Three lower bounds compared for a quadratic-plus-quartic potential on the line

(a) A particle on the line has H = −d²/dx² + V with V = 9x⁴ + x² (ħ²/2m = 1). E₀ is its lowest energy. Bound E₀ by a solvable potential, by a factorization and by Temple's inequality.
(b) E₀ is its lowest energy among odd states. The rest is as in (a).

Bounds are rounded outwards (lower ones down, upper ones up), and energy variances are rounded up. Gaps, percentages and ratios of misses come from the rounded numbers as printed.

(a) The ground state has no node, so work among even states. By symmetry all formulas are written for x > 0.

The harmonic potential V₀ = 4x² has levels eₙ = 2(4n + 1). Since
  V − V₀ + 1/4 = 9x⁴ − 3x² + 1/4 = 9(x² − 1/6)² ≥ 0
min–max gives E₀ ≥ 2 − 1/4 = 7/4.

For real W(x), integrating ‖ψ′ + Wψ‖² by parts gives H = A†A + U, with A = d/dx + W and U = V + W′ − W² (W(0) = 0 leaves no boundary term). As A†A ≥ 0, E₀ ≥ inf U, and a number lies under U if the difference can be written with no negative term. With W = bx² + ax, U = (9 − b²)x⁴ − 2abx³ + (1 − a²)x² + 2bx + a, and inf U is largest near a = 2.15 and b = 0.987. For W = x² + 13x/6,
  W′ = 2x + 13/6 and W² = x⁴ + 13x³/3 + 169x²/36
  U = 8x⁴ − 13x³/3 − 133x²/36 + 2x + 13/6
  U − 53/25 = 8x⁴ − 13x³/3 − 133x²/36 + 2x + 7/150 = (x − 5/8)²(8x² + 17x/3 + 151/2688) + (1675/8064)(x − 69/200)² ≥ 0
so E₀ ≥ 53/25 = 2.12.

Let E₁ be the next level in this sector. The harmonic potential V₀ = 16x² has levels eₙ = 4(4n + 1). Since
  V − V₀ + 25/4 = 9x⁴ − 15x² + 25/4 = 9(x² − 5/6)² ≥ 0
min–max gives E₁ ≥ 20 − 25/4 = 55/4. If E₁ ≥ ρ, then (H − E₀)(H − ρ) ≥ 0, so a state of mean energy η < ρ and variance σ² gives Temple's bounds η − σ²/(ρ − η) ≤ E₀ ≤ η.

For ψ = (1 + x²)φ with φ = e^(−9x²/4), (H − 2)ψ = (9x⁶ − 41x⁴/4 + 5x²/4 + 1/2)φ. Averaging over the normalized φ², ⟨xⁿ⁺²⟩/⟨xⁿ⟩ = (n + 1)/9, so ⟨x²⟩ = 1/9, ⟨x⁴⟩ = 1/27, ⟨x⁶⟩ = 5/243, ⟨x⁸⟩ = 35/2187, ⟨x¹⁰⟩ = 35/2187 and ⟨x¹²⟩ = 385/19683. Then
  ‖ψ‖² = ⟨x⁴ + 2x² + 1⟩ = 1/27 + 2/9 + 1 = 34/27
  (ψ, (H − 2)ψ) = ⟨9x⁸ − 5x⁶/4 − 9x⁴ + 7x²/4 + 1/2⟩ = 35/243 − 25/972 − 1/3 + 7/36 + 1/2 = 233/486
  ‖(H − 2)ψ‖² = ⟨81x¹² − 369x¹⁰/2 + 2041x⁸/16 − 133x⁶/8 − 139x⁴/16 + 5x²/4 + 1/4⟩ = 385/243 − 1435/486 + 71435/34992 − 665/1944 − 139/432 + 5/36 + 1/4 = 6967/17496
so η = 2 + (233/486)/(34/27) = 1457/612 and σ² = (6967/17496)/(34/27) − (233/612)² < 0.172. Thus E₀ ≥ 1457/612 − 0.172/(55/4 − 1457/612) > 2.3655.

So 2.3655 ≤ E₀ ≤ 2.3808, a gap of 0.64% of the zero-point energy. Numerically (uncertified) E₀ ≈ 2.37598. On the same scale the lower bounds 1.7500, 2.1200 and 2.3655 miss it by 26%, 11% and 0.44%, and the upper by 0.20%. Here Temple's inequality comes 0.25598/0.01048 ≈ 24 times closer than the factorization.

(b) Writing ψ = xf(|x|) makes f a radial function in 3 dimensions, with ∇²f = f″ + 2f′/x and weight x². Below, x stands for |x|.

The harmonic potential V₀ = 9x² has levels eₙ = 3(4n + 3). Since
  V − V₀ + 16/9 = 9x⁴ − 8x² + 16/9 = 9(x² − 4/9)² ≥ 0
min–max gives E₀ ≥ 9 − 16/9 = 65/9.

For real W(x), integrating ‖f′ + Wf‖² by parts gives H = A†A + U, with A = d/dx + W and U = V + div W − W², where div W = W′ + 2W/x (it is enough to treat f that vanish near x = 0). With W = bx² + ax, U = (9 − b²)x⁴ − 2abx³ + (1 − a²)x² + 4bx + 3a, and inf U is largest near a = 2.63 and b = 1.01. For W = x² + 8x/3,
  div W = 4x + 8 and W² = x⁴ + 16x³/3 + 64x²/9
  U = 8x⁴ − 16x³/3 − 55x²/9 + 4x + 8
  U − 8732/1125 = 8x⁴ − 16x³/3 − 55x²/9 + 4x + 268/1125 = (x − 4/5)²(8x² + 112x/15 + 58/225) + (103/225)(x − 2/5)² ≥ 0
so E₀ ≥ 8732/1125 > 7.761.

The harmonic potential V₀ = 16x² has levels eₙ = 4(4n + 3). Since
  V − V₀ + 25/4 = 9x⁴ − 15x² + 25/4 = 9(x² − 5/6)² ≥ 0
min–max gives E₁ ≥ 28 − 25/4 = 87/4.

For f = φ = e^(−2x²), (H − 12)f = (9x⁴ − 15x²)φ. Averaging over the normalized φ², ⟨xⁿ⁺²⟩/⟨xⁿ⟩ = (n + 3)/8, so ⟨x²⟩ = 3/8, ⟨x⁴⟩ = 15/64, ⟨x⁶⟩ = 105/512 and ⟨x⁸⟩ = 945/4096. Then
  (f, (H − 12)f) = ⟨9x⁴ − 15x²⟩ = 135/64 − 45/8 = −225/64
  ‖(H − 12)f‖² = ⟨81x⁸ − 270x⁶ + 225x⁴⟩ = 76545/4096 − 14175/256 + 3375/64 = 65745/4096
so η = 12 − 225/64 = 543/64 and σ² = 65745/4096 − (225/64)² = 945/256. Thus E₀ ≥ 543/64 − (945/256)/(87/4 − 543/64) > 8.206.

So 8.206 ≤ E₀ ≤ 8.485, a gap of 3.3% of the height above the bottom of the well. Numerically (uncertified) E₀ ≈ 8.3308. On the same scale the lower bounds 7.222, 7.761 and 8.206 miss it by 13%, 6.8% and 1.5%, and the upper by 1.9%. Here Temple's inequality comes 0.5698/0.1248 ≈ 4.6 times closer than the factorization.